An electron in a layer with image forces and a magnetic field: hypervirial bounds

In effective atomic units, H = −½ d²/dz² − 0.25/z + 0.03125z² acts in the 1D continuum region 0 < z < 4, with ψ = 0 on both walls. The 1/z term is the attraction to an image charge. A magnetic field B = 0.25 lies in the plane of the walls, and the momentum along them centres its parabola at z = 0. Use moments of the density to locate E, the lowest level, and its force on the wall at z = R = 4, meaning −∂E/∂R at fixed potential.

Bounds, including intermediate ones, are rounded outwards (lower ones down, upper ones up). Gaps come from the printed numbers.

With z = 4x and e = 32E, u = ψ obeys −u″ + Qu = eu, where Q = −2/x + 16x². Let ∫u² dx = 1 and w = u′(1)². For g(0) = 0, the commutator with g∂ + ∂g gives ⟨Dg⟩ = g(1)w, where Dg = ½g‴ + 2(e − Q)g′ − Q′g. So
  g = x: w = 2e + 2⟨1/x⟩ − 64⟨x²⟩
  g = x²: w = 4e⟨x⟩ + 6 − 96⟨x³⟩
  g = x³: w = 6e⟨x²⟩ + 3 + 10⟨x⟩ − 128⟨x⁴⟩
  g = x⁴: w = 8e⟨x³⟩ + 12⟨x⟩ + 14⟨x²⟩ − 160⟨x⁵⟩
  g = x⁵: w = 10e⟨x⁴⟩ + 30⟨x²⟩ + 18⟨x³⟩ − 192⟨x⁶⟩
  g = x⁶: w = 12e⟨x⁵⟩ + 60⟨x³⟩ + 22⟨x⁴⟩ − 224⟨x⁷⟩
If Dg > 0 inside and g(1) ≤ 0, the two sides have opposite signs, so no level has that e. Dg is linear in e, so checking two energies excludes all between. The windows below are placed knowing the levels, from local-energy bounds.

The term 0.03125z² is at least 0. Removing the wall at z = 4 lowers every level, to the Coulomb level n = 1, so E ≥ −0.25²/(2·1²) = −0.03125. The search therefore starts at e = −1.

g = 3x − 15x² + 20x³ − 9x⁴ has g(1) = −1 and
  x·Dg = e(6x − 60x² + 120x³ − 72x⁴) + 6 − 30x + 92x² − 318x³ + 1440x⁴ − 2560x⁵ + 1440x⁶.
At e = −1 that is 6 − 36x + 152x² − 438x³ + 1512x⁴ − 2560x⁵ + 1440x⁶, which stays above 3 on 0 < x < 1, coming closest near x = 0.18.
At e = 3 that is 6 − 12x − 88x² + 42x³ + 1224x⁴ − 2560x⁵ + 1440x⁶, which stays above 0.31 on 0 < x < 1, coming closest near x = 0.32.
This excludes −1 ≤ e ≤ 3.

g = 4x − 4x² − 52x³ + 137x⁴ − 127x⁵ + 42x⁶ has g(1) = 0 and
  x·Dg = e(8x − 16x² − 312x³ + 1096x⁴ − 1270x⁵ + 504x⁶) + 8 − 180x + 1124x² − 2148x³ + 618x⁴ + 7580x⁵ − 21920x⁶ + 24384x⁷ − 9408x⁸.
At e = 3 that is 8 − 156x + 1076x² − 3084x³ + 3906x⁴ + 3770x⁵ − 20408x⁶ + 24384x⁷ − 9408x⁸, which stays above 0.29 on 0 < x < 1, coming closest near x = 0.12.
At e = 7 that is 8 − 124x + 1012x² − 4332x³ + 8290x⁴ − 1310x⁵ − 18392x⁶ + 24384x⁷ − 9408x⁸, which stays above 0.1 on 0 < x < 1, coming closest near x = 0.34.
This excludes 3 ≤ e ≤ 7.

g = −6x² + 31x³ − 55x⁴ + 41x⁵ − 11x⁶ has g(1) = 0 and
  x·Dg = e(−24x² + 186x³ − 440x⁴ + 410x⁵ − 132x⁶) + 57x − 350x² + 460x³ + 654x⁴ − 4210x⁵ + 8800x⁶ − 7872x⁷ + 2464x⁸.
At e = 17 that is 57x − 758x² + 3622x³ − 6826x⁴ + 2760x⁵ + 6556x⁶ − 7872x⁷ + 2464x⁸, which stays above 0.45x on 0 < x < 1, coming closest near x = 0.65.
At e = 20 that is 57x − 830x² + 4180x³ − 8146x⁴ + 3990x⁵ + 6160x⁶ − 7872x⁷ + 2464x⁸, which stays above 0.16x on 0 < x < 1, coming closest near x = 0.69.
This excludes 17 ≤ e ≤ 20.

Local-energy bounds show that the lowest level is the only one between e = 7 and 17, with the next Δ ≈ 29.9 higher. For each degree of g, linear programs extend chains of excluded windows inwards from those two values until the steps become small, each aimed part of the way to the known level and checked exactly. On what is left, any g with g(1) = 1 puts w between the extremes of Dg.
degree | new windows | e ≥ | e ≤ | gap/Δ | w ≥ | w ≤ | seconds
4 | 0 | 7 | 17 | 0.33 | 0 | 23 | 0.06
6 | 11 | 7.8 | 11.8 | 0.13 | 7.5 | 13.0 | 0.2
8 | 7 | 8.1 | 10.2 | 0.070 | 8.2 | 11.2 | 0.2
10 | 22 | 8.38 | 8.93 | 0.018 | 8.65 | 9.38 | 0.5
12 | 12 | 8.46 | 8.80 | 0.011 | 8.75 | 9.20 | 0.4
14 | 4 | 8.48 | 8.79 | 0.010 | 8.78 | 9.18 | 0.3
16 | 4 | 8.50 | 8.78 | 0.0094 | 8.80 | 9.17 | 0.3
The best of these give 0.2656 ≤ E ≤ 0.2744, and the force w/(2R³) = w/128 lies between 0.0687 and 0.0717.

The eigenfunction has e ≈ 8.530, ⟨1/x⟩ ≈ 2.949, ⟨x⟩ ≈ 0.4345 and ⟨x²⟩ ≈ 0.2206 (uncertified), so the first relation reads w ≈ 17.060 + 5.898 − 14.118 ≈ 8.84.